A quantum dot of 20 unit cubes in three layers

Layer 1:
· · A · ·
· B C · ·
· D E · ·
· · · · ·

Layer 2:
· F G · ·
· H I J K
L M N O ·
· · P · ·

Layer 3:
· Q · · ·
· R S · ·
· · T · ·
· · · · ·

Layers are stacked along z, with x to the right and y up the page. Bound the lowest eigenvalue λ of the continuum −∇² in the union of A to T, with ψ = 0 on its surface. Is the seven-point finite-difference eigenvalue a bound here?

Bounds are rounded outwards (lower ones down, upper ones up). Gaps come from the printed bounds.

Enlarging the dot lowers λ, so the enclosing 5×4×3 box gives λ ≥ π²(1/25 + 1/16 + 1/9) ≥ 2.108. The ball of the same volume 20, with a radius just under 1.6839, lies lower too (Faber–Krahn), so λ ≥ π²/1.6839² ≥ 3.480. Along a wall-to-wall chord of length ℓ, the kinetic energy is at least π²/ℓ² per unit probability. Summed over the axis-parallel chords through a point, 1/ℓ² is 1/16 + 1/16 + 1/9 = 17/72 in I and N; 1/16 + 1/9 + 1/9 = 41/144 in H; 1/16 + 1/9 + 1/4 = 61/144 in M; 1/9 + 1/9 + 1/4 = 17/36 in C and E; 1/16 + 1/4 + 1/4 = 9/16 in G; 1/9 + 1/4 + 1/4 = 11/18 in B, F, R and S; and no less in A, D, J, K, L, O, P, Q and T. So λ ≥ 17π²/72 ≥ 2.330.

A plane section, which costs at least its own lowest level (certified separately), can replace two of the chords. Each cube then pays for its section and for the chord normal to it.

normal | sections and their lower bounds | a cheapest cube | λ ≥
x | ACEGINPST 2.57; BDFHMQR 3.68; JO 12.33; K, L 19.73 | I: 2.57 + π²/16 | 3.18
y | BCHIJKRS 3.26; DELMNOT 4.14; AFGQ 8.58; P 19.73 | I: 3.26 + π²/16 | 3.87
z | FGHIJKLMNOP 2.50; ABCDE 4.69; QRST 8.58 | H: 2.50 + π²/9 | 3.59

The inscribed 2×2×2 box BCDEHIMN gives λ ≤ 3π²/4 ≤ 7.403. A better trial state mixes the normalized ground states of four boxes, each extended by zero: u₁ on BCDEHIMN (2×2×2, level 7.403), u₂ on ACEGIN (1×3×2, level 13.44), u₃ on BCHIRS (2×1×3, level 13.44) and u₄ on HIJMNO (3×2×1, level 13.44). Where they overlap, (∫uᵢuⱼ, ∫∇uᵢ·∇uⱼ) is (0.486, 2.94) for u₁u₂, u₁u₃ and u₁u₄; (0.348, 1.63) for u₂u₃, u₂u₄ and u₃u₄. These are rounded to the safe side, and ψ = 20u₁ + 3u₂ + 3u₃ + 3u₄ has ∫ψ² ≥ 620.752 and ∫|∇ψ|² ≤ 4470.5, so λ ≤ 7.202.

Hersch's method gives each shared face its own number p, and adds p∫ψ² over that face to the energy on one side and −p∫ψ² on the other, which changes nothing in total. Each cube then separates into intervals with these Robin coefficients at their ends (∞ at walls), and λ is at least the lowest cube's level. The table gives each interval's two coefficients and its ground state, with rounded constants and coordinates measured within the cube, and adds up the exact levels, each rounded down.

cube | x ends: ground state | y | z | level ≥
A | (∞, ∞): sin(πx) | (−1.7, ∞): sinh(1.55(1−y)) | (∞, −1.6): sinh(1.43z) | 9.86 − 2.42 − 2.04 = 5.40
B | (∞, −0.5): sin(1.17x) | (0.3, ∞): sin(1.74(1−y)) | (∞, −0.7): sin(0.921z) | 1.35 + 3.03 + 0.84 = 5.22
C | (0.5, ∞): sin(1.84(1−x)) | (0.2, 1.7): cos(1.15y − 0.17) | (∞, −0.8): sin(0.759z) | 3.37 + 1.31 + 0.57 = 5.25
D | (∞, −0.1): sin(1.50x) | (∞, −0.3): sin(1.35y) | (∞, −0.6): sin(1.05z) | 2.26 + 1.82 + 1.10 = 5.18
E | (0.1, ∞): sin(1.63(1−x)) | (∞, −0.2): sin(1.43y) | (∞, −0.8): sin(0.759z) | 2.66 + 2.05 + 0.57 = 5.28
F | (∞, −0.3): sin(1.35x) | (−1.4, ∞): sinh(1.14(1−y)) | (∞, 1.6): sin(2.20z) | 1.82 − 1.31 + 4.83 = 5.34
G | (0.3, ∞): sin(1.74(1−x)) | (−1.7, ∞): sinh(1.55(1−y)) | (1.6, ∞): sin(2.20(1−z)) | 3.03 − 2.42 + 4.83 = 5.44
H | (∞, −0.2): sin(1.43x) | (0.4, 1.4): cos(1.19y − 0.32) | (0.7, 1.4): cos(1.31z − 0.49) | 2.05 + 1.41 + 1.71 = 5.17
I | (0.2, 2.8): sin(1.29(1−x) + 0.43) | (0.4, 1.7): cos(1.25y − 0.31) | (0.8, 1.6): cos(1.38z − 0.52) | 1.66 + 1.55 + 1.91 = 5.12
J | (−2.8, 3.8): sinh(2.80(1−x) + 0.94) | (0.4, ∞): sin(1.79(1−y)) | (∞, ∞): sin(πz) | −7.83 + 3.20 + 9.86 = 5.23
K | (−3.8, ∞): sinh(3.80(1−x)) | (∞, ∞): sin(πy) | (∞, ∞): sin(πz) | −14.42 + 9.86 + 9.86 = 5.30
L | (∞, −3.8): sinh(3.80x) | (∞, ∞): sin(πy) | (∞, ∞): sin(πz) | −14.42 + 9.86 + 9.86 = 5.30
M | (3.8, −0.7): sin(0.463x + 0.12) | (∞, −0.4): sin(1.26y) | (0.6, ∞): sin(1.88(1−z)) | 0.21 + 1.59 + 3.53 = 5.33
N | (0.7, 2.5): sin(1.48(1−x) + 0.53) | (3.8, −0.4): sin(0.924y + 0.24) | (0.8, 2.1): cos(1.46z − 0.50) | 2.18 + 0.85 + 2.13 = 5.16
O | (−2.5, ∞): sinh(2.46(1−x)) | (∞, −0.4): sin(1.26y) | (∞, ∞): sin(πz) | −6.08 + 1.59 + 9.86 = 5.37
P | (∞, ∞): sin(πx) | (∞, −3.8): sinh(3.80y) | (∞, ∞): sin(πz) | 9.86 − 14.42 + 9.86 = 5.30
Q | (∞, ∞): sin(πx) | (−1.7, ∞): sinh(1.55(1−y)) | (−1.6, ∞): sinh(1.43(1−z)) | 9.86 − 2.42 − 2.04 = 5.40
R | (∞, −0.4): sin(1.26x) | (∞, 1.7): sin(2.22y) | (−1.4, ∞): sinh(1.14(1−z)) | 1.59 + 4.94 − 1.31 = 5.22
S | (0.4, ∞): sin(1.79(1−x)) | (1.1, ∞): sin(2.06(1−y)) | (−1.6, ∞): sinh(1.43(1−z)) | 3.20 + 4.24 − 2.04 = 5.40
T | (∞, ∞): sin(πx) | (∞, −1.1): sinh(0.553y) | (−2.1, ∞): sinh(2.03(1−z)) | 9.86 − 0.31 − 4.12 = 5.43

Hence λ ≥ 5.12, set by I, which beats the planes' 3.87. Subdividing tightens this. Each row below uses the optimal p on its grid for the lower bound, and Rayleigh–Ritz with piecewise triquadratic functions for the upper one. Graded parts grow as 1:3:5 from both ends.

parts per side | numbers p | functions | lower | upper | gap/upper | time
1 | 30 | 63 | 5.22 | 6.04 | 14% | 20 ms
2 equal | 360 | 847 | 5.42 | 5.92 | 8.4% | 60 ms
4 equal | 3360 | 8415 | 5.61 | 5.87 | 4.4% | 0.9 s
4 graded | 3360 | 8415 | 5.68 | 5.85 | 2.9% | 0.8 s
6 graded | 11880 | 30383 | 5.751 | 5.834 | 1.4% | 14 s

On a box, the seven-point Laplacian always underestimates λ. On this region it gives, in floating point:

spacing | inner points | eigenvalue | verdict
1/2 | 63 | 6.284 | too high
1/3 | 305 | 6.175 | too high
1/4 | 847 | 6.090 | too high
1/6 | 3311 | 5.995 | too high
1/8 | 8415 | 5.947 | too high

So it is not a lower bound here.